Quantum free energy of scalar vibrations on the stacked square–octagon lattice at T = 1/10

The infinite stacked square–octagon lattice has sites A, B, C and D in each cell (r₁,r₂,r₃). The bonds are A–A(0,0,1), A–B, A–C, A–D(0,−1,0), B–B(0,0,1), B–C(−1,0,0), B–D, C–C(0,0,1), C–D, D–D(0,0,1) and their translates, where a bare letter means cell 0. Each site has one displacement u, with mass 1 and a pinning energy (1/2)u². Bonds have energy ½κ(u − u′)², with κ = 1 on every bond. With ħ and Boltzmann's constant 1, bound W, the excess of the quantum over the classical free energy per mode.

Bounds are rounded outwards (lower ones down, upper ones up), and the gaps between them come from the printed numbers.

W is the mean of g = T ln(sinh y/y), y = 5√x, over the eigenvalues x = ω² of D, the matrix of force constants. As a sum of T ln(1 + x/ν²) over Matsubara frequencies ν, g(x) has derivatives of alternating sign. The largest absolute row sum of D is 11, so x ≤ 11, and pinning gives x ≥ 1.

Summing the squares in a row of Dᵏ gives the diagonal of D²ᵏ.
D²: 6² + 5×1² = 41; D⁴: 41² + 5×12² + 7×2² + 6×1² = 2435; D⁶: 306² + 4×120² + 119² + 7×36² + 6×18² + 2×6² + 14×3² + 2×2² + 8×1² = 176627.

For k = 0, 1, …, the moments mₖ = ⟨xᵏ⟩ begin 1, 6, 41, 306, 2435, 20346, 176627, 1580718. The means of (11 − x)xᵏ begin 5, 25, 145, 931, 6439, 47179. Those of (x − 1)xᵏ begin 5, 35, 265, 2129, 17911, 156281, and with both factors 20, 120, 786, 5508.

A Gauss, Radau or Lobatto rule replaces the spectrum by a few weighted nodes with the same moments up to order K, fixing none, one or both ends of x's range as nodes. The others are the roots of a polynomial that is orthogonal under the weight which vanishes at those ends. The rule integrates a Hermite interpolant of g, whose remainder has one sign, so rules with a node at 1 give lower bounds and the others upper bounds.
K = 1: Lobatto gives (1/2) g(1) + (1/2) g(11) ≈ 0.13487 + 0.65408, so W ≥ 0.788.
   Gauss gives g(6), so W ≤ 0.905.
K = 2: Radau gives (1/6) g(1) + (5/6) g(7) ≈ 0.045 + 0.829, so W ≥ 0.874.
   Radau gives (5/6) g(5) + (1/6) g(11) ≈ 0.673 + 0.218, so W ≤ 0.891.
K = 3: Lobatto gives (1/10) g(1) + (4/5) g(6) + (1/10) g(11) ≈ 0.0270 + 0.7239 + 0.1308, so W ≥ 0.8817.
   Gauss, from the roots of x² − 12x + 31, gives 0.5000 g(6 − √5) + 0.5000 g(6 + √5) ≈ 0.3368 + 0.5496, so W ≤ 0.8864.
K = 4: Radau, from the roots of 10x² − 137x + 429, gives (17/302) g(1) + 0.6017 g(4.844) + 0.34205 g(8.8556) ≈ 0.01518 + 0.47613 + 0.39288, so W ≥ 0.8841.
   Radau, from the roots of 10x² − 103x + 225, gives 0.342045 g(3.14438) + 0.601664 g(7.15562) + (17/302) g(11) ≈ 0.20491 + 0.60699 + 0.07364, so W ≤ 0.8856.
K = 5: Lobatto, from the roots of 10x² − 120x + 327, gives (17/434) g(1) + 0.46083 g((60 − √330)/10) + 0.460829 g((60 + √330)/10) + (17/434) g(11) ≈ 0.010566 + 0.332191 + 0.490708 + 0.051241, so W ≥ 0.88470.
   Gauss, from the roots of 5x³ − 90x² + 481x − 726, gives 0.21186 g((30 − √295)/5) + (34/59) g(6) + 0.211864 g((30 + √295)/5) ≈ 0.11089 + 0.52147 + 0.25283, so W ≤ 0.88519.
K = 6: Radau, from the roots of 935x³ − 18620x² + 114470x − 212553, gives 0.02628533 g(1) + 0.3130503 g(3.49541) + 0.5074905 g(6.67344) + 0.1531739 g(9.74559) ≈ 0.00709 + 0.20097 + 0.49048 + 0.18638, so W ≥ 0.88492.
   Radau, from the roots of 935x³ − 15040x² + 71510x − 95487, gives 0.15317 g(2.2544) + 0.50749 g(5.3266) + 0.31305 g(8.5046) + 0.0262853 g(11) ≈ 0.07350 + 0.42633 + 0.35088 + 0.03439, so W ≤ 0.88510.

Gaps are relative to the last row's midpoint, W ≈ 0.885, and some odd K are skipped.
K | W ≥ | W ≤ | gap/W
6 | 0.88492 | 0.88510 | 0.020%
7 | 0.884982 | 0.885050 | 0.0077%
8 | 0.885011 | 0.885037 | 0.0029%
10 | 0.8850246 | 0.8850289 | 0.00049%
12 | 0.88502672 | 0.88502749 | 8.7×10⁻⁵%
These rules and 16 exact moments took 0.1 s. The Wigner–Kirkwood series begins 5/2 − 1025/72 + 10625/63 − 7609375/3024 ≈ −2359, with growing terms. At K = 8, knowing only x ≤ 22 gives W ≤ 0.885044, and having no ceiling W ≤ 0.885050, which multiply the gap by 1.3 and 1.5. A floor of 0 in place of 1 gives W ≥ 0.884954, which multiplies it by 3.2.

Doubling the mass of every A changes the moments to 1, 21/4, 265/8, 234, 56927/32, …, and K = 12 then gives 0.8059837 ≤ W′ ≤ 0.8059863. The reduced isotopic partition-function ratio r per A has ln r = 4(W − W′)/T, so 3.16161 ≤ ln r ≤ 3.16176, where Bigeleisen and Mayer's first-order formula gives 12.5.